Two-electron density-matrix bounds for chlorotrifluoromethane (CClF₃), (8e, 8o)

The model geometry is C3v, with these bond lengths in Å: each C–F 1.32; C–Cl 1.77. Angle: F1–C–F2 108°. H is the Coulomb Hamiltonian of 8 electrons in the 8 natural orbitals of a ¹A′ CASSCF/cc-pVDZ solution, with 21 inner orbitals (14 a′, 7 a″) kept full. This finite model is defined by its integrals in double precision, and its lower bounds say nothing about the continuum.

Orbitals (Cs labels; main atomic weights):
1 (a′): σ(C–F); F 2p 65%, C 2s 29%
2 (a′): σ(C–F1); F1 2p 48%, C 2p 25%
3 (a″): σ(C–F2, C–F3); F2/F3 2p 71%, C 2p 25%
4 (a′): σ(C–Cl); Cl 3p 57%, C 2p 31%
5 (a′): σ*(C–Cl); C 2s 42%, Cl 3p 29%
6 (a′): σ*(C–F, C–Cl); C 2p 40%, F 2p 19%, C 2s 11%, non-valence 13%
7 (a′): σ*(C–F1); C 2p 53%, F1 2p 14%, non-valence 15%
8 (a″): σ*(C–F2, C–F3); C 2p 53%, F2/F3 2p 22%, non-valence 15%

The determinant Φ with occupations |22220000⟩ lies at −795.6988 hartree. E is H's lowest singlet eigenvalue, in millihartree (mEh) from there, and −E will be called the correlation energy. How closely does each positivity condition bound E, and what does it forbid?

Energy bounds are rounded outwards (lower ones down, upper ones up). The gaps and percentages that follow come from the printed numbers, and are rounded down where marked ≥.

⟨H⟩ is linear in the one- and two-electron density matrices (the moments), so its minimum under conditions that every state obeys is a lower bound, here certified in interval arithmetic. The minimizing moments are called the optimum. With annihilators a, occupations n = a†a and their total N, ⟨B†B⟩ ≥ 0 for any linear combination B of monomials aa (D), a†a† (Q) or a†a (G). For aaa (T1) or a†aa (T2), the three-electron terms cancel in ⟨B†B + BB†⟩ ≥ 0. The moments are spin-invariant, and obey the sum rules ⟨X(N − 8)⟩ = ⟨XS_z⟩ = 0 for X = 1 or a†a. So the 8 electrons form 10 singlet and 18 triplet pairs, as do the 8 holes. The 616 distinct moments fill blocks of these sizes.
operators | A′ | A″
D, Q, spin 0 | 24 | 12
D, Q, spin 1 | 16 | 12
G, spin 0 | 40 | 24
G, spin 1 | 40 | 24
T1, spin 1/2 | 94 | 74
T1, spin 3/2 | 26 | 30
T2, spin 1/2 | 288 | 224
T2, spin 3/2 | 120 | 104

H couples Φ by V = 113 mEh to a function with occupations |22202000⟩ that lies Δ = 1417 above it, so those two alone reach about Δ/2 − √(V² + Δ²/4) = −9.0. Full CI (924 ¹A′ functions) gives a state Ψ with the leading weights |22220000⟩ 0.954, |22202000⟩ 0.0069, |22201100⟩ 0.0040, |20220020⟩ 0.0030, |22020002⟩ 0.0030, |11221010⟩ 0.0025 and occupations 1.982, 1.977, 1.977, 1.971, 0.032, 0.022, 0.020, 0.020. Ψ proves E ≤ −99.6876 and is numerically exact, so a lower bound's gap to that is its own slack. Among cheaper upper bounds, CISD (87 functions) gives −95.8, CISDT (299 functions) gives −96.5 and CISDTQ (625 functions) gives −99.603.

In the ladder, Pauli caps each spin orbital at one electron. An eigenvalue is the least value of a condition's mean square over B with coefficients of norm 1, and the last column has those below −10⁻⁵ of the next two conditions, at each optimum.
conditions | E ≥ | gap | gap over −E | seconds | eigenvalues
D | −3384 | 3284.3124 | 3295% | 0.2 | Q −1.8, G −5.2
D+Pauli | −2207 | 2107.3124 | 2114% | 0.2 | Q −0.99, G −2.0
DQ | −373 | 273.3124 | 274% | 0.3 | G −0.91, T1 −0.11
DG | −111.49 | 11.8024 | 12% | 0.4 | Q −0.025, T1 −0.021
DQG | −109.73 | 10.0424 | 10% | 0.5 | T1 −0.0070, T2 −0.013
DQG+T1 | −101.676 | 1.9884 | 2.0% | 1.4 | T2 −0.0011
DQG+T2 | −99.8349 | 0.1473 | 0.15% | 7.5 | –
DQG+T1+T2 | −99.8349 | 0.1473 | 0.15% | 8.7 | –

D alone lets orbital 1 [σ(C–F)] hold 3.83 electrons, and Pauli closes 36% of the D gap.

The D+Pauli optimum violates Q, for example on orbitals 1 [σ(C–F)] and 2 [σ(C–F1)]. Take B₁ = a†₂↑a†₂↓ and B₂ = a†₁↑a†₂↓.
rounded mean of | Ψ | D+Pauli
B₁†B₁ = (1−n₂↑)(1−n₂↓) = 1 − n₂↑ − n₂↓ + n₂↑n₂↓ | 0.006 | 0.009
B₂†B₂ = (1−n₁↑)(1−n₂↓) = 1 − n₁↑ − n₂↓ + n₁↑n₂↓ | 0.003 | −0.152
B₁†B₂ = −(1 − n₂↓)a†₁↑a₂↑ | −0.002 | 0.490
The last column's −0.152 for B₂ is already impossible, and the cross term makes it worse. For B = B₁ − B₂, ⟨B†B⟩ = 0.009 − 0.152 − 2×0.490 = −1.123, against 0.013 in Ψ. In all, Q closes 87% of the D+Pauli gap. Imposing this 2×2 block alone gives E ≥ −2202, or 0.3% of the gain from Q. All of Q on these 2 orbitals gives E ≥ −1938, or 15% of that gain.

The DQ optimum violates G, for example on orbitals 2 [σ(C–F1)], 3 [σ(C–F2, C–F3)], 7 [σ*(C–F1)] and 8 [σ*(C–F2, C–F3)]. Take B₁ = a†₈↓a₃↓, B₂ = a†₇↑a₂↑ and B₃ = a†₃↑a₈↑.
rounded mean of | Ψ | DQ
B₁†B₁ = n₃↓(1−n₈↓) = n₃↓ − n₃↓n₈↓ | 0.985 | 0.961
B₂†B₂ = n₂↑(1−n₇↑) = n₂↑ − n₂↑n₇↑ | 0.985 | 0.961
B₃†B₃ = (1−n₃↑)n₈↑ = n₈↑ − n₃↑n₈↑ | 0.007 | 0.039
B₁†B₂ = a†₃↓a₈↓a†₇↑a₂↑ = −a†₃↓a†₇↑a₈↓a₂↑ | −0.002 | −0.001
B₁†B₃ = a†₃↓a₈↓a†₃↑a₈↑ = a†₃↑a†₃↓a₈↓a₈↑ | −0.056 | −0.192
B₂†B₃ = a†₂↑a₇↑a†₃↑a₈↑ = a†₂↑a†₃↑a₈↑a₇↑ | 0.007 | 0.180
For B = B₁ − B₂ + 4B₃, the last column gives ⟨B†B⟩ = 0.961 + 0.961 + 16×0.039 + 2×0.001 − 8×0.192 − 8×0.180 = −0.428, against 1.582 in Ψ. In all, G closes 96% of the DQ gap. Imposing this 3×3 block alone gives E ≥ −368, or 1.9% of the gain from G. All of G on these 4 orbitals gives E ≥ −340, or 13% of that gain.

The DG optimum violates Q, for example on orbitals 2 [σ(C–F1)], 3 [σ(C–F2, C–F3)] and 4 [σ(C–Cl)]. Take B₁ = a†₄↑a†₄↓, B₂ = a†₂↑a†₂↓ and B₃ = a†₃↑a†₃↓.
rounded mean of | Ψ | DG
B₁†B₁ = (1−n₄↑)(1−n₄↓) = 1 − n₄↑ − n₄↓ + n₄↑n₄↓ | 0.0123 | 0.0126
B₂†B₂ = (1−n₂↑)(1−n₂↓) = 1 − n₂↑ − n₂↓ + n₂↑n₂↓ | 0.0060 | 0.0052
B₃†B₃ = (1−n₃↑)(1−n₃↓) = 1 − n₃↑ − n₃↓ + n₃↑n₃↓ | 0.0060 | 0.0052
B₁†B₂ = a₄↓a₄↑a†₂↑a†₂↓ = a†₂↑a†₂↓a₄↓a₄↑ | 0.0010 | −0.0071
B₁†B₃ = a₄↓a₄↑a†₃↑a†₃↓ = a†₃↑a†₃↓a₄↓a₄↑ | 0.0010 | −0.0071
B₂†B₃ = a₂↓a₂↑a†₃↑a†₃↓ = a†₃↑a†₃↓a₂↓a₂↑ | 0.0022 | −0.0048
For B = B₁ + B₂ + B₃, the last column gives ⟨B†B⟩ = 0.0126 + 0.0052 + 0.0052 − 2×0.0071 − 2×0.0071 − 2×0.0048 = −0.0150, against 0.0327 in Ψ. In all, Q closes 15% of the DG gap. Imposing this 3×3 block alone gives E ≥ −111.40, or 5.1% of the gain from Q. All of Q on these 3 orbitals gives E ≥ −111.40, or 5.1% of that gain.

The DQG optimum violates T1, for example on orbitals 2 [σ(C–F1)], 4 [σ(C–Cl)] and 5 [σ*(C–Cl)]. Take B₁ = a₅↑a₄↑a₂↓ and B₂ = a₅↓a₄↑a₂↑ (braces are anticommutators).
rounded mean of | Ψ | DQG
{B₁†, B₁} = n₂↓n₄↑n₅↑ + (1−n₂↓)(1−n₄↑)(1−n₅↑) = 1 − n₂↓ − n₄↑ − n₅↑ + n₂↓n₄↑ + n₂↓n₅↑ + n₄↑n₅↑ | 0.0045 | 0.0001
{B₂†, B₂} = n₂↑n₄↑n₅↓ + (1−n₂↑)(1−n₄↑)(1−n₅↓) | 0.0044 | −0.0001
{B₁†, B₂} = [n₄↑ + (1−n₄↑)]a†₂↓a†₅↑a₅↓a₂↑ = a†₂↓a†₅↑a₅↓a₂↑ | 0.0003 | 0.0014
The last column's −0.0001 for B₂ is already impossible, and the cross term makes it worse. For B = B₁ − B₂, ⟨B†B + BB†⟩ = 0.0001 − 0.0001 − 2×0.0014 = −0.0028, against 0.0083 in Ψ. In all, T1 closes 80% of the DQG gap. Imposing this 2×2 block alone gains next to nothing. All of T1 on these 3 orbitals gains next to nothing.

The DQG optimum violates T2, for example on orbitals 1 [σ(C–F)], 2 [σ(C–F1)], 5 [σ*(C–Cl)] and 7 [σ*(C–F1)]. Take B₁ = a†₇↓a₂↑a₁↑ and B₂ = a†₁↓a₅↑a₁↑.
rounded mean of | Ψ | DQG
{B₁†, B₁} = n₁↑n₂↑(1−n₇↓) + (1−n₁↑)(1−n₂↑)n₇↓ = n₇↓ + n₁↑n₂↑ − n₁↑n₇↓ − n₂↑n₇↓ | 0.9775 | 0.9840
{B₂†, B₂} = n₁↑(1−n₁↓)n₅↑ + (1−n₁↑)n₁↓(1−n₅↑) | 0.0053 | 0.0000
{B₁†, B₂} = [n₁↑ + (1−n₁↑)]a†₁↓a†₂↑a₇↓a₅↑ = a†₁↓a†₂↑a₇↓a₅↑ | −0.0215 | −0.0323
In the last column B₂ has a mean square of about zero, which by Cauchy–Schwarz leaves no room for such a cross term. For B = B₁ + 19B₂, ⟨B†B + BB†⟩ = 0.9840 + 361×0.0000 − 38×0.0323 = −0.2434, against 2.0738 in Ψ. In all, T2 closes 99% of the DQG gap. Imposing this 2×2 block alone gives E ≥ −109.70, or 0.3% of the gain from T2. All of T2 on these 4 orbitals gives E ≥ −109.41, or 3.2% of that gain.

T2 closes 93% of the DQG+T1 gap. Its eigenvalue −0.0011 at that optimum belongs to B = 0.18 n₆↑a₁↑ − 0.18 a†₅↑a₇↑a₂↑ + 0.18 a†₅↑a₈↑a₃↑ + 0.17 n₆↓a₁↑ − 0.17 a†₁↓a₂↓a₂↑ + …

The optima's moments, here and above, are uncertified. In this selection, n with no arrow counts both spins, and S is an orbital's spin.
rounded mean of | Ψ | DQG+T1+T2 | DQG+T1 | DQG | DQ
n₁ | 1.982 | 1.982 | 1.982 | 1.977 | 1.924
n₂, n₃ | 1.977 | 1.977 | 1.976 | 1.976 | 1.922
n₄ | 1.971 | 1.971 | 1.970 | 1.969 | 1.922
n₅ | 0.032 | 0.032 | 0.034 | 0.032 | 0.076
n₆ | 0.022 | 0.022 | 0.022 | 0.025 | 0.078
n₇, n₈ | 0.020 | 0.020 | 0.020 | 0.023 | 0.078
a†₅↑a†₅↓a₄↓a₄↑ | −0.083 | −0.083 | −0.086 | −0.090 | −0.119
a†₇↑a†₇↓a₂↓a₂↑ | −0.056 | −0.056 | −0.058 | −0.065 | −0.192
a†₆↑a†₆↓a₄↓a₄↑ | −0.031 | −0.031 | −0.031 | −0.027 | −0.088
S₅·S₆ | −0.005 | −0.005 | −0.005 | −0.003 | 0.001

So −99.8349 ≤ E ≤ −99.6876. CISD provably holds at least 95.8/109.73 ≥ 87.3% of the correlation energy by DQG, and 95.8/99.8349 ≥ 95.9% by DQG+T1+T2.